Stark shift of 5-hydroxythiazole at 20 kV/cm

Treat 5-hydroxythiazole (SMILES Oc1cncs1), with the dihedral S–C–O–H near 0°, as a rigid rotor with principal axes a, b and c, ignoring nuclear spin and any torsion or inversion (whose tunnelling can average away a component of a real dipole). Its calculated dipole (B3LYP/def2-SVPD) is 1.28 D along the a axis, 2.38 D along the b axis and 0.03 D along the c axis. With no angular momentum about the field, a state is a function of the field's direction n = (x, y, z) in the frame (a, b, c). In GHz, with its rounded rotational constants, a coupling of 0.5034 per D·kV/cm and L = −i n×∇ on the unit sphere,

H = 5.38 L_x² + 3.31 L_y² + 2.05 L_z² − 12.9x − 24y − 0.3z.

Bound its lowest eigenvalue E, and how well 20 kV/cm orients the dipole. All claims are about this model, not about experiment.

Bounds, including derived ones and any figure marked "at least", are rounded outwards (lower ones down, upper ones up), and the field term's minimum is rounded down. Gaps and percentages come from the printed bounds.

The field term alone gives E ≥ −27.2489. To use the kinetic energy, take Barta's bound E ≥ min Hψ/ψ with ψ = exp(k·n). The linear part of this local energy is (5.36k_x − 12.9)x + (7.43k_y − 24)y + (8.69k_z − 0.3)z, and the rest is −5.38(n×k)_x² − 3.31(n×k)_y² − 2.05(n×k)_z². Cancelling the linear part, with k ≈ (2.41, 3.23, 0.0345), proves E ≥ −75.4, worse than before. The better choice k = (0.8, 1.27, 0.015) has

Hψ/ψ ≈ −8.612x − 14.564y − 0.17z − 3.307x² + 4.166xy + 0.079xz − 1.313y² + 0.205yz − 10.796z².

Add 10.8(x² + y² + z² − 1), which is zero, and complete the squares:

7.493(x + 0.278y + 0.005301z − 0.5747)² + 8.908(y + 0.01027z − 0.6831)² + 0.003049(z + 0.1542)² − 17.431.

Done in exact fractions, this gives E ≥ −17.44.

From above, k = (1.05, 1.7, 0) has |⟨n⟩| = coth 2|k| − 1/(2|k|) = 0.750442, with |k| = 1.99812, and energy (0.750442/1.99812)(2.68·1.05² + 3.715·1.7² + 4.345·0² − 12.9·1.05 − 24·1.7 − 0.3·0). Hence E ≤ −15.26.

For a convergent ladder, keep the spherical harmonics up to J, and within the rest replace the field term by its minimum, about −27.2489. That lowers H and leaves only shell J + 1 coupled; higher shells lie above 2.05(J + 2)(J + 3) − 27.2489. At J = 0 the coupled levels solve E = −12.9²/[3(−21.89 − E)] − 24²/[3(−19.82 − E)] − 0.3²/[3(−18.56 − E)], and the bound is the least of all these.

J | lower | Ritz (upper) | gap/|E| | time
0 | −29 | 0 | 188% | 5 ms
1 | −20.8 | −12.6 | 53% | 5 ms
2 | −15.83 | −15.10 | 4.7% | 6 ms
3 | −15.419 | −15.389 | 0.19% | 6 ms
4 | −15.40742 | −15.40668 | 0.0048% | 8 ms
5 | −15.407206 | −15.407194 | 7.8×10⁻⁵% | 9 ms
6 | −15.407203 | −15.407202 | 6.5×10⁻⁶% | 10 ms

So the exponentials miss E by 13% from below and 0.96% from above, and the ladder passes them at J = 2 and J = 3. Second-order perturbation theory, −(12.9²/5.36 + 24²/7.43 + 0.3²/8.69)/3 = −36.2, is too low by at least 20. Harmonic libration about the field, with quanta 10.57 and 16.37, gives half their sum less 27.2489, or −13.78, too high by at least 1.6. Taken alone, the dipole along a gives [−6.0085, −6.0084], the dipole along b gives [−12.683, −12.682] and the dipole along c gives [−0.0034513, −0.0034512]; their sum is too low by at least 3.2.

E is concave in the field, and its slope against the relative field is −√(12.9² + 24² + 0.3²)⟨cos⟩, for the angle between dipole and field. At 19.8 and 20.2 kV/cm it is at least −15.20305 and −15.61172, against at most −15.4072 midway. So (−15.20305 + 15.4072)/0.01 ≤ √(12.9² + 24² + 0.3²)⟨cos⟩ ≤ (−15.4072 + 15.61172)/0.01, and for 5-hydroxythiazole ⟨cos⟩ lies in [0.7492, 0.7506]. The last Ritz state has ⟨n⟩ = (0.396, 0.639, 0.007), uncertified, for a dipole along (0.473, 0.881, 0.011). The next eigenvalue of this H, 5.36 above E without a field, lies in [−3.884754, −3.884750] by the last row's matrices, which is 11.5224 to 11.5225 above it.

Gaps and ratios use the printed bounds unless stated. Intermediate decimals and uncertified values are each rounded from full precision. The comparisons with E use the table's best bounds, which are tighter than the worked exponentials'.